How strongly can an electron–hole liquid bind?

Electrons of charge −1 and principal masses 1, 1 and 20 neutralize holes of charge 1 and mass 10, in three dimensions, with Coulomb forces, in Hartree units. Both are fermions, whose numbers of flavours (spins and valleys, electrons first) are (1, 1), (2, 4), (4, 1), (4, 2) or (6, 8). We bound e, the least energy per hole over all numbers of particles.

The ratios of lower to upper bounds come from the printed numbers, and are rounded up.

Freeze one species, and let the other, with ν flavours and density ρ, move among them. By the Lieb–Thirring inequality its kinetic energy is at least K∫ρ^(5/3), with K = 0.3(6π²/(1.456ν))^(2/3)/m, where the geometric mean mass m is 2.715 for electrons and 10 for holes. Each step is rounded to the safe side.

Baxter's inequality bounds the whole Coulomb energy by −pΣ1/Dᵢ, Dᵢ being a moving particle's distance to the nearest frozen one, and p = 3. Add and subtract μ for each moving particle. Minimizing over ρ, the well (p/r − μ)₊ around each frozen particle costs at most w/√μ, with w = (π²/2)(0.6/K)^(3/2)p³. So e ≥ −μ − w/√μ.

Flavours | (1, 1) | (2, 4) | (4, 1) | (4, 2) | (6, 8)
electrons move: K | 1.306 | 0.8232 | 0.5186 | 0.5186 | 0.3957
w | 41.50 | 82.91 | 165.9 | 165.9 | 248.8
best μ | 7.55 | 12.0 | 19.0 | 19.0 | 24.9
e ≥ | −22.7 | −36.0 | −57.1 | −57.1 | −74.8
holes move: K | 0.3547 | 0.1408 | 0.3547 | 0.2235 | 0.08869
w | 293.2 | 1173 | 293.2 | 586.1 | 2345
best μ | 27.8 | 70.1 | 27.8 | 44.1 | 111
e ≥ | −83.5 | −211 | −83.5 | −133 | −334

Thomas–Fermi theory keeps the screening. By Teller's theorem its molecules lie above their separate atoms. For an atom of charge z, any screened potential zχ(br)/r with χ(0) = 1 gives E ≥ −1.6π(0.6/K)^(3/2)z^(5/2)I/√b − z²bJ/2, with I = ∫χ^(5/2)dy/√y and J = ∫χ′²dy. The best b turns that into −cz^(7/3)/K.

χ(y) | I, a Beta function | J | c ≤
(1 − y)², cut at 1 | B(1/2, 6) = 0.7388 | 4/3 | 2.376
(1 − y)⁷, cut at 1 | B(1/2, 37/2) = 0.4149 | 49/13 | 2.287
(1 + y)^(−3/2) | B(1/2, 13/4) = 1.022 | 9/16 | 2.212
(1 + y)^(−5) | B(1/2, 12) = 0.5170 | 25/11 | 2.237

By the Lieb–Oxford inequality, exchange and correlation gain at most 1.64∫ρ^(4/3). A share x of the kinetic energy caps that at 1.64²/(4xK) for each moving particle. So e ≥ −a/(1 − x) − s/x, which at best is −(√a + √s)², with the atoms' a = 2.212/K and s = 0.6724/K. Finally, split H = (T₁ + θV) + (T₂ + (1 − θ)V) to use both kinetic energies. Bounds −A and −B go with the coupling's square, so e ≥ −θ²A − (1 − θ)²B, or −AB/(A + B) at best.

Flavours | (1, 1) | (2, 4) | (4, 1) | (4, 2) | (6, 8)
electrons move: a | 1.694 | 2.688 | 4.266 | 4.266 | 5.591
s | 0.5149 | 0.8169 | 1.297 | 1.297 | 1.700
e ≥ | −4.08 | −6.47 | −10.3 | −10.3 | −13.5
holes move: a | 6.237 | 15.72 | 6.237 | 9.898 | 24.95
s | 1.896 | 4.776 | 1.896 | 3.009 | 7.582
e ≥ | −15.1 | −37.9 | −15.1 | −23.9 | −60.1
electrons' θ, by Teller | 0.79 | 0.85 | 0.59 | 0.70 | 0.82
e ≥, both, by Baxter | −17.9 | −30.8 | −34.0 | −40.0 | −61.2
e ≥, both, by Teller | −3.22 | −5.53 | −6.13 | −7.20 | −11.1

From above, distant excitons with a spherical 1s orbital and the direction-averaged reduced mass 60/47 give e ≤ −0.6382. Fermi seas at hole density n give tn^(2/3) − un^(1/3), or −u²/(4t) at best.

Flavours | (1, 1) | (2, 4) | (4, 1) | (4, 2) | (6, 8)
t, kinetic | 2.135 | 1.239 | 1.123 | 0.9535 | 0.6225
u, exchange | 1.710 | 1.204 | 1.421 | 1.229 | 0.8942
e ≤, seas | −0.342 | −0.292 | −0.449 | −0.396 | −0.321
best lower/best upper | 5.05 | 8.67 | 9.61 | 11.3 | 17.4

So the matter is stable, and its binding is known to within a factor that runs from 5.05 to 17.4.